A lower bound worked in full for the cyanate ion (NCO⁻) with O–C–N at 120°, (4e, 3o)

The model geometry is linear, with these bond lengths in Å: C–O 1.22; C–N 1.19. From there the angle O–C–N is set to 120°. H is the Coulomb Hamiltonian of 4 electrons in the 3 natural orbitals of a ¹A′ CASSCF/def2-SVP solution, with 9 inner orbitals (9 a′) kept full.

Orbitals (Cs labels; main atomic weights):
1 (a″): π(C–O); O 2p 75%, C 2p 23%
2 (a″): mixed π; N 2p 70%, C 2p 18%
3 (a″): π*(C–O, C–N); C 2p 55%, N 2p 28%

With E_pq = Σ_σ a†_pσ a_qσ, and leaving out the constant energy of the nuclei and inner orbitals, H = Σ h_pq E_pq + ½ Σ (pq|rs)(E_pq E_rs − δ_qr E_ps). The integrals below, rounded to whole millihartrees (mEh), define this finite model, whose lower bounds say nothing about the continuum. Those not related to them by permutation symmetry are zero.
h₁₁ = −1523, h₂₂ = −1303, h₃₃ = −931, h₁₂ = −39, h₁₃ = 32, h₂₃ = −12
(11|11) = 618, (22|22) = 528, (33|33) = 515, (11|22) = 338, (11|33) = 404, (22|33) = 490
(12|12) = 54, (13|13) = 73, (23|23) = 137
(11|12) = −85, (11|13) = −76, (11|23) = 89, (12|13) = 55, (12|22) = 46, (12|23) = −30, (12|33) = 33, (13|22) = 12, (13|23) = 6, (13|33) = 23, (22|23) = −105, (23|33) = −46

Enclose its lowest singlet energy E by a trial state and a certificate short enough to check.

Energy bounds are rounded outwards (lower ones down, upper ones up), and floors on eigenvalues are rounded down. Gaps come from the printed energies.

The determinant Φ with occupations |220⟩ has E₀ = 2h₁₁ + 2h₂₂ + (11|11) + (22|22) + 4(11|22) − 2(12|12) = −3262. These orthogonal functions have its spin:
E₃₂²Φ/2, with coupling to Φ (23|23) = 137, lies −2h₂₂ + 2h₃₃ − (22|22) + (33|33) − 4(11|22) + 4(11|33) + 2(12|12) − 2(13|13) = 957 above it
E₃₁²Φ/2, with coupling to Φ (13|13) = 73, lies −2h₁₁ + 2h₃₃ − (11|11) + (33|33) − 4(11|22) + 4(22|33) + 2(12|12) − 2(23|23) = 1523 above it
On Φ and these, H − E₀ has the lower triangle [0; 137, 957; 73, 54, 1523]. The coefficients 1, −0.14, −0.04 give E ≤ −3262 − 22.4012/1.0212 ≤ −3283.93. Full CI, which is numerically exact, gives E ≤ −3283.956, so the correlation energy E₀ − E is 21.956 mEh.

On 4 electrons, H is a sum over pairs of K = (h + h′)/3 + v, where h and h′ act on the pair's two electrons and v is their repulsion. A singlet has on average 3 singlet and 3 triplet pairs. Each costs at least K's lowest eigenvalue for its spin (the D condition). The normalized pair 11 has 2×(−1523)/3 + 618 = −397.3, and 12 has (−1523 − 1303)/3 + 338 ± 54. Here are K's blocks, as rounded lower triangles, each with a floor on its eigenvalues that was proved by exact elimination.
Singlet 11, 12, 13, 22, 23, 33: [−397.3; −138.6, −550.0; −92.4, 140.0, −341.0; 54.0, 46.7, −42.4, −340.7; 77.8, −7.3, 26.0, −154.1, −117.7; 73.0, 8.5, 47.6, 137.0, −70.7, −105.7] ≥ −675.8
Triplet 12, 13, 23: [−658.0; 30.0, −487.0; −52.7, 14.0, −391.7] ≥ −673.6
So E ≥ −3×675.8 − 3×673.6 = −4048.2, a gap of 3481% of the correlation energy.

Holes give the Q condition. The full shell has the Fock elements F₁₁ = −1523 + 618 + 2×338 − 54 + 2×404 − 73 = 452, F₂₂ = −1303 + 528 + 2×338 − 54 + 2×490 − 137 = 690, F₃₃ = −931 + 515 + 2×404 − 73 + 2×490 − 137 = 1162, F₁₂ = −18, F₁₃ = 33 and F₂₃ = −40, and the energy tr(h + F) = −1453. Its 2 holes have −F for h and the same repulsion, and form one singlet pair.
Singlet 11, 12, 13, 22, 23, 33: [−286.00; −94.75, −750.00; −154.15, 184.00, −1137.00; 54.00, 90.51, −42.43, −852.00; 77.78, −51.00, 57.00, −91.92, −1225.00; 73.00, 8.49, −14.14, 137.00, −8.49, −1809.00] ≥ −1830.96
So E ≥ −1453 − 1830.96 = −3283.96, which is exact but for rounding, since any state of one pair is allowed.